A sum of squares for two coupled anharmonic coordinates

(a) A particle in two dimensions has H = −∇² + V with V = x⁴/2 − x²y²/2 + 4y⁴ + 9x² (ħ²/2m = 1). E₀ is its lowest energy. Enclose E₀ between a sum of squares and a Gaussian.
(b) As in (a), with V = 2x⁴ − x²y²/2 + 4y⁴ + 9x².
(c) As in (a), with V = 9x⁴ − x²y²/2 + 4y⁴ + 9x².

Bounds are rounded outwards (lower ones down, upper ones up). Gaps and percentages come from the rounded numbers as printed.

(a) For any real vector field W, H = ΣAᵢ†Aᵢ + U with Aᵢ = ∂ᵢ + Wᵢ and U = V + div W − |W|². So E₀ ≥ min U.

W = (2x, 2y) has div W = 4 and |W|² = 4x² + 4y², so
  U = x⁴/2 − x²y²/2 + 4y⁴ + 5x² − 4y² + 4
    = (1/2)(x² − y²/2)² + (31/8)(y² − 16/31)² + 5x² + 92/31
and E₀ ≥ 92/31 > 2.967.

W = (3x, 3y/2) has div W = 9/2 and |W|² = 9x² + 9y²/4, so
  U = x⁴/2 − x²y²/2 + 4y⁴ − 9y²/4 + 9/2
    = (1/2)(x² − y²/2)² + (31/8)(y² − 9/31)² + 1035/248
and E₀ ≥ 1035/248 > 4.173.

Upper bound. Let ψ² be Gaussian with variances (α, β) and mean 0, so that its kinetic energy is 1/(4α) + 1/(4β). Here ⟨V⟩ = 3α²/2 − αβ/2 + 12β² + 9α. With α = 1/6 and β = 1/4, E₀ ≤ (3/2 + 1) + (1/24 − 1/48 + 3/4 + 3/2) = 229/48 < 4.771.

So 4.173 ≤ E₀ ≤ 4.771, a gap of 13% of the zero-point energy. Numerically (uncertified) E₀ ≈ 4.7049. On the same scale the lower bounds 2.967 and 4.173 miss it by 37% and 11%, and the upper by 1.4%.

(b) W = (2x, 2y) has div W = 4 and |W|² = 4x² + 4y², so
  U = 2x⁴ − x²y²/2 + 4y⁴ + 5x² − 4y² + 4
    = 2(x² − y²/8)² + (127/32)(y² − 64/127)² + 5x² + 380/127
and E₀ ≥ 380/127 > 2.99.

W = (3x, 3y/2) has div W = 9/2 and |W|² = 9x² + 9y²/4, so
  U = 2x⁴ − x²y²/2 + 4y⁴ − 9y²/4 + 9/2
    = 2(x² − y²/8)² + (127/32)(y² − 36/127)² + 531/127
and E₀ ≥ 531/127 > 4.18.

Upper bound. Here ⟨V⟩ = 6α² − αβ/2 + 12β² + 9α. With α = 3/20 and β = 1/5, E₀ ≤ (5/3 + 5/4) + (27/200 − 3/200 + 12/25 + 27/20) = 73/15 < 4.87.

So 4.18 ≤ E₀ ≤ 4.87, a gap of 14% of the zero-point energy. Numerically (uncertified) E₀ ≈ 4.815. On the same scale the lower bounds 2.99 and 4.18 miss it by 38% and 13%, and the upper by 1.1%.

(c) W = (2x, 2y) has div W = 4 and |W|² = 4x² + 4y², so
  U = 9x⁴ − x²y²/2 + 4y⁴ + 5x² − 4y² + 4
    = 9(x² − y²/36)² + (575/144)(y² − 288/575)² + 5x² + 1724/575
and E₀ ≥ 1724/575 > 2.998.

W = (7x/2, 3y/2) has div W = 5 and |W|² = 49x²/4 + 9y²/4, so
  U = 9x⁴ − x²y²/2 + 4y⁴ − 13x²/4 − 9y²/4 + 5
    = 9(x² − y²/18 − 13/72)² + (143/36)(y² − 175/572)² + x²y²/2 + 4959/1144
and E₀ ≥ 4959/1144 > 4.334.

Upper bound. Here ⟨V⟩ = 27α² − αβ/2 + 12β² + 9α. With α = 1/8 and β = 1/4, E₀ ≤ (2 + 1) + (27/64 − 1/64 + 3/4 + 9/8) = 169/32 < 5.282.

So 4.334 ≤ E₀ ≤ 5.282, a gap of 18% of the zero-point energy. Numerically (uncertified) E₀ ≈ 5.2030. On the same scale the lower bounds 2.998 and 4.334 miss it by 42% and 17%, and the upper by 1.5%.